Boundary terms in a cluster bound for the ionic Hubbard model on a two-dimensional net with triangles, 8-rings and five sites per cell at n = 1

Spin-½ electrons move on an infinite two-dimensional lattice with sites A, B, C, D and E in each cell. Each cell's bonds, with the far end's cell offset in brackets, are of four types:
  α: A–B, A–B(0,1)
  β: B–C, E–B(1,1)
  γ: B–D, D–B(1,1)
  δ: C–D, D–E
Coordination numbers are 2 for A, C and E, 6 for B, and 4 for D.

  H = −Σ_bonds t T_ij + Σ_sites [U d_i + ε n_i],

with T_ij = Σ_σ (c†_iσ c_jσ + h.c.), n_i = n_i↑ + n_i↓ and d_i = n_i↑ n_i↓. Here t = 1 and U = 10; ε = 2 on A; ε = −2 on B, C, D and E. There is n = 1 electron per site, and e is the ground-state energy per site.

Take the cluster A00 B00 C00 D00 E00 B11, with sites numbered 1 to 6 in that order. Sites are named by position, so B10 is site B of cell (1,0). Which equalities between the means of equivalent operators raise its lower bound on e most, starting from equal weights?

Bounds are rounded outwards (lower ones down, upper ones up). Gaps and percentages come from the printed numbers.

Averaging a ground state over the lattice's symmetries keeps its energy and gives equivalent terms equal means. The equivalent sites are C ~ E. So if a cluster operator h has the same total coefficient, for each type of term, as one cell of H − μ Σ n_i, then 5e − 5μ = ⟨h⟩, which is at least the lowest level λ of h over all sectors of particle number and Sᶻ. Each bound has its own best μ, and a cluster's means refer to a mixture of the lowest states of h with the right density. The cluster has the bonds α 12, β 23 56, γ 24 46, δ 34 45. Equal weights give
  h = −2 T_12 − (T_23 + T_24 + T_34 + T_45 + T_46 + T_56) + 10(d_1 + d_3 + d_4 + d_5) + 5(d_2 + d_6) + 2 n_1 − (n_2 + n_6) − 2(n_3 + n_4 + n_5) − μ[(n_1 + n_3 + n_4 + n_5) + 0.5(n_2 + n_6)],
and e ≥ −1.8483 at μ ≈ 6.24. The largest sector has 400 states. Some of the means that should agree are (uncertified)
  d_2 0.144, d_6 0.029;
  n_2 1.088, n_6 0.947;
  d_3 0.029, d_5 0.051;
  n_3 1.009, n_5 1.030;
  T_23 0.230, T_56 0.929;
  T_24 0.236, T_46 0.489;
  T_34 0.684, T_45 0.139.

Upper bounds come from trial states. Uncorrelated sites, filled at random so as to minimize just the on-site terms, have energy −1.2. A Hartree–Fock state (local spins up to 0.48, a net spin of 0.16 per site) gives e ≤ −1.4686. Separate strips holding 15/16 of the bonds, in matrix-product states of bond dimension 120, give e ≤ −1.5156. A gap is the distance from a lower bound to −1.5156, relative to the energy −1.2 + 1.5156 = 0.3156 gained over the uncorrelated sites.

If operators F and G are equivalent in the lattice, a multiple of F − G may be added to h, and the best one forces ⟨F⟩ = ⟨G⟩. We write S_i for the spin at i, Y_ij = Σ_σ (c†_iσ c_jσ + h.c.)(n_i,−σ − n_j,−σ)² and S_ij = ½ c†_i σ c_j + h.c. (σ being the Pauli matrices). For the five types of operator whose means disagree most, among simple ones on up to three orbitals, imposing just the most violated relation gives
  n_6 S_4·S_5 − n_2 S_3·S_4, with mean 0.813: e ≥ −1.8111;
  n_2 T_56 − n_6 T_23, with mean 0.797: e ≥ −1.8215;
  n_3 S_4·S_5 − n_5 S_3·S_4, with mean 0.778: e ≥ −1.8130;
  S_4·S_5 − S_3·S_4, with mean 0.756: e ≥ −1.8130;
  n_2 S_4·S_5 − n_6 S_3·S_4, with mean 0.748: e ≥ −1.8150.
Each step below makes such trials and keeps the best, reoptimizing all coefficients. An arrow is a translation, and ~ another symmetry.
step | F | G | their sites | ⟨F⟩, ⟨G⟩ before | both after | lower bound | its rise as a share of the starting gap
1 | n_6 S_4·S_5 | n_2 S_3·S_4 | B11 D00 E00 ~ B00 C00 D00 | 0.135, −0.678 | −0.452 | −1.8111 | 11%
2 | n_2 T_56 | n_6 T_23 | B00 E00 B11 ~ B11 B00 C00 | 0.738, 0.280 | 0.319 | −1.8095 | 0.5%
3 | Y_46 | Y_24 | D00 B11 ~ B00 D00 | 0.589, 0.212 | 0.236 | −1.8031 | 1.9%
4 | n_5 d_2 | n_3 d_6 | E00 B00 ~ C00 B11 | 0.146, 0.029 | 0.121 | −1.7776 | 7.7%
5 | S_2·S_3 | S_5·S_6 | B00 C00 ~ E00 B11 | −0.082, −0.253 | −0.090 | −1.7738 | 1.1%
6 | n_3 n_6 | n_2 n_5 | C00 B11 ~ B00 E00 | 1.120, 1.043 | 1.098 | −1.7588 | 4.5%
7 | n_5 n_6 | n_2 n_3 | E00 B11 ~ B00 C00 | 1.107, 1.049 | 1.069 | −1.7542 | 1.4%
8 | Y_56 | Y_23 | E00 B11 ~ B00 C00 | 0.336, 0.285 | 0.290 | −1.7524 | 0.5%
9 | n_6 S_2·S_4 | n_2 S_4·S_6 | B11 B00 D00 ~ B00 D00 B11 | −0.037, −0.088 | −0.042 | −1.7518 | 0.2%
10 | T_45 | T_34 | D00 E00 ~ C00 D00 | 0.564, 0.509 | 0.538 | −1.7515 | 0.1%
11 | n_3 T_25 | n_5 T_36 | C00 B00 E00 ~ E00 C00 B11 | −0.049, −0.096 | −0.064 | −1.7512 | 0.1%
12 | S_4·S_23 | S_4·S_56 | D00 B00 C00 ~ D00 E00 B11 | −0.014, −0.047 | −0.024 | −1.7507 | 0.2%

At step 4 the largest mismatch, 0.146 between n_6 S_2·S_3 and n_2 S_5·S_6, would have gained 0.0033, against 0.0255 for the one kept. Steps 1, 2, 3, 4, 5, 6, 7, 8, 9, 11 and 12 bring in operators that h did not contain. Rounded to three decimals, the final certificate, at μ = 3.576, adds to h
  −0.068(n_6 S_4·S_5 − n_2 S_3·S_4) + 0.127(n_2 T_56 − n_6 T_23) + 0.366(Y_46 − Y_24) + 4.578(n_5 d_2 − n_3 d_6) + 0.161(S_2·S_3 − S_5·S_6) + 1.549(n_3 n_6 − n_2 n_5) + 1.014(n_5 n_6 − n_2 n_3) + 0.356(Y_56 − Y_23) + 0.155(n_6 S_2·S_4 − n_2 S_4·S_6) + 0.028(T_45 − T_34) + 0.068(n_3 T_25 − n_5 T_36) + 0.156(S_4·S_23 − S_4·S_56).
With 0, 1, 2, … electrons the lowest levels are about 0.00, −7.64, −14.38, −20.39, −24.72, −26.633, −26.633, −26.633, −24.83, −20.61, −15.27, −7.48, 2.24. The proved minimum gives e ≥ [−26.6335 + 3.576 × 5]/5 = −1.7507.

Optimizing the weights of H's terms imposes 7 relations and gives −1.7508. Whole families, with P_ij = c†_i↑ c†_i↓ c_j↓ c_j↑ + h.c., X_ij = Σ_σ (c†_iσ c_jσ + h.c.) n_i,−σ and R_kij = c†_k↑ c†_k↓ (c_i↓ c_j↑ + c_j↓ c_i↑) + h.c., add to that:
family | more relations | lower bound | share of that gap closed
+ n_k S_i·S_j | 14 | −1.7486 | 0.9%
+ S_i·S_j | 4 | −1.7489 | 0.8%
+ Y_ij | 4 | −1.7495 | 0.6%
+ X_ij | 10 | −1.7495 | 0.6%
+ d_k S_i·S_j | 14 | −1.7497 | 0.5%
+ R_kij | 14 | −1.7497 | 0.5%
+ S_k·S_ij | 14 | −1.7498 | 0.4%
+ n_k T_ij | 14 | −1.7501 | 0.3%
+ d_k T_ij | 14 | −1.7503 | 0.2%
+ n_i d_j | 10 | −1.7504 | 0.2%
+ n_i n_j | 4 | −1.7507 | 0.04%
+ n_k n_i n_j | 4 | −1.7507 | 0.04%
+ the families on up to two orbitals together | 41 | −1.7477 | 1.3%
+ the families on up to three orbitals together | 129 | −1.7469 | 1.7%
The first eight families' largest mismatches at the optimized weights are n_6 S_2·S_4 −0.041 against n_2 S_4·S_6 −0.106; S_2·S_4 −0.036 against S_4·S_6 −0.098; Y_56 0.308 against Y_23 0.281; X_24 0.205 against X_64 0.183; d_6 S_2·S_3 −0.011 against d_2 S_5·S_6 −0.018; R_324 0.036 against R_546 0.029; S_4·S_23 −0.017 against S_4·S_56 −0.047; n_3 T_25 −0.049 against n_5 T_36 −0.058.
The families d_i d_j, P_ij and T_ij, with nine relations in all, gain next to nothing alone and have no row. The last row took 16 s from a warm start, and the twelve chosen relations reach 96% of its gain over their starting point.

The gap 0.2313 of the best bound splits among the terms of H by the difference of their uncertified means:
term | coefficient per site | mean in the bound | in the best trial state | part of the gap
d_i on A | 2 | 0.02831 | 0.01068 | −0.035
n_i on A | 0.4 | 0.90802 | 0.95805 | 0.020
d_i on B | 2 | 0.13041 | 0.07376 | −0.113
n_i on B | −0.4 | 1.08701 | 1.04338 | 0.017
d_i on C and E | 4 | 0.02568 | 0.02132 | −0.017
d_i on D | 2 | 0.04425 | 0.03585 | −0.017
T_ij on α bonds | −0.4 | 1.27546 | 0.45718 | 0.327
T_ij on β bonds | −0.4 | 0.33625 | 0.32336 | 0.005
T_ij on γ bonds | −0.4 | 0.31077 | 0.20233 | 0.043
Three smaller terms, not listed, make up 0.001.

Result: −1.7469 ≤ e ≤ −1.5156, a gap of 73%. The lower bound comes from adding the families on up to three orbitals together, by a separate certificate that is not shown. The best mean-field energy found, −1.4686, is too high by 0.0470 to 0.2783.